Temple and Lehmann bounds for a linear potential with an exponential centre in the p wave

In the continuum in three dimensions, H = −∇² + V(r) (ħ = 1, mass ½), with V(r) = r + 8e^(−3r). Bound the lowest level E with ℓ = 1, using N-term polynomials in r times r² e^(−r) or in r² times r² e^(−0.2r²) as reduced radial functions. Errors are relative to the kinetic energy.

Bounds are rounded outwards (lower ones down, upper ones up), and Temple's parameter ρ is rounded down. Errors and the gap come from the printed numbers.

Temple's bound, E ≥ ⟨H⟩ − σ²/(ρ − ⟨H⟩) with σ² = ⟨H²⟩ − ⟨H⟩², follows from (H − E)(H − ρ) ≥ 0. It needs a ρ above ⟨H⟩ and no higher than the rest of this sector's spectrum. Interval arithmetic shows V + 2/r² ≥ 8.2396 + 0.07112061/sinh²(0.19r) − 7.168016 sech²(0.19r). That Pöschl–Teller potential, a constant plus α²s(s − 1)/sinh²(αr) − α²b(b + 1) sech²(αr) with α = 0.19, s = 1.99 and b = 13.6, adds −α²(b − s − 2n)² to that constant for n nodes. It therefore has its second level at 8.2396 − (0.19·9.61)² ≈ 4.906, so take ρ = 4.9. For reference, node counting gives 3.4211925 < E < 3.4211926, with a kinetic energy near 1.06. The tables give the N-term Ritz upper bound, that state's variance and Temple bound, and Lehmann's lower bound. Brackets give errors from the middle of the node count's interval.

For u = r² e^(−r), Hu/u = 4/r − 1 + r + 8e^(−3r). ⟨1/r⟩ = 1/2 = 0.5, ⟨r⟩ = 5/2 = 2.5 and ⟨e^(−3r)⟩ = 32/3125 = 0.01024, so ⟨H⟩ ≈ 3.58192. The square is 16/r² − 8/r + 9 − 2r + r² + 64e^(−3r)/r − 16e^(−3r) + 16r e^(−3r) + 64e^(−6r), so ⟨H²⟩ ≈ 5.33333 − 4.00000 + 9.00000 − 5.00000 + 7.50000 + 0.81920 − 0.16384 + 0.16384 + 0.06250 ≈ 13.71503 and σ² ≈ 0.88488. Temple subtracts 0.88488/1.3181 ≈ 0.6713.
With u normalized and ru added, the matrices of 1, H and H² are S ≈ [[1, 2.5], [2.5, 7.5]], H ≈ [[3.58192, 9.08192], [9.08192, 29.8483]] and G ≈ [[13.715, 33.8981], [33.8981, 125.769]]. From the unrounded entries, Ritz's equation is λ² − 9.04248λ + 19.5464 ≈ 0. Lehmann's bound, the best Temple bound in the span, is the root below ρ of det(G − ρH − λ(H − ρS)), here λ² − 14.5809λ + 36.0009 ≈ 0.
N | Ritz | its σ² | its Temple bound | Lehmann
1 | 3.59 (16%) | 0.885 | 2.91 (48%) | 2.91 (48%)
2 | 3.58 (15%) | 1.05 | 2.78 (60%) | 3.14 (27%)
3 | 3.471 (4.7%) | 0.227 | 3.31 (10%) | 3.389 (3.0%)
4 | 3.4276 (0.60%) | 0.0754 | 3.376 (4.3%) | 3.402 (1.8%)
6 | 3.4241 (0.27%) | 0.0436 | 3.394 (2.6%) | 3.4177 (0.33%)
8 | 3.421255 (0.0059%) | 0.00125 | 3.42040 (0.075%) | 3.42087 (0.030%)
At N = 8 (80 ms), the Ritz state's innermost 1% of probability carries 61% of σ², and its outermost 1% carries 24%. The node count's ρ = 4.94 would take Lehmann's bound to 3.42097 (0.021%).

For u = r² e^(−0.2r²), Hu/u = 2 + r − 0.16r² + 8e^(−3r). ⟨r⟩ = 4√10/(3√π) ≈ 2.3788322, ⟨r²⟩ = 25/4 = 6.25 and ⟨e^(−3r)⟩ ≈ 0.0059887498, so ⟨H⟩ ≈ 3.4267422. The square is 4 + 4r + 0.36r² − 0.32r³ + 0.0256r⁴ + 32e^(−3r) + 16r e^(−3r) − 2.56r²e^(−3r) + 64e^(−6r), so ⟨H²⟩ ≈ 4.0000000 + 9.5153286 + 2.2500000 − 5.7091972 + 1.4000000 + 0.1916400 + 0.1161710 − 0.0261174 + 0.0224014 ≈ 11.760226 and σ² ≈ 0.01766. Temple subtracts 0.01766/1.473 ≈ 0.01199.
Adding r²u gives S ≈ [[1, 6.25], [6.25, 54.6875]], H ≈ [[3.42674, 21.6729], [21.6729, 214.578]] and G ≈ [[11.7602, 75.647], [75.647, 871.506]]. From the unrounded entries, Ritz's equation is λ² − 8.388312λ + 16.99784 ≈ 0. Lehmann's is λ² − 8.969860λ + 18.96957 ≈ 0.
N | Ritz | its σ² | its Temple bound | Lehmann
1 | 3.4268 (0.53%) | 0.0177 | 3.4147 (0.61%) | 3.4147 (0.61%)
2 | 3.42403 (0.27%) | 0.0135 | 3.4148 (0.60%) | 3.4148 (0.60%)
3 | 3.42163 (0.041%) | 0.00669 | 3.4171 (0.39%) | 3.4174 (0.36%)
4 | 3.42163 (0.041%) | 0.00670 | 3.4170 (0.40%) | 3.4176 (0.34%)
6 | 3.42155 (0.034%) | 0.00594 | 3.4175 (0.35%) | 3.4180 (0.30%)
8 | 3.42142 (0.021%) | 0.00450 | 3.4183 (0.27%) | 3.4186 (0.24%)
At N = 8 (2.0 s), the Ritz state's innermost 1% of probability carries 72% of σ², and its outermost 1% carries 4%.

With ρ = 4.9, the tables give at best 3.42087 ≤ E ≤ 3.421255, a gap of 0.036%.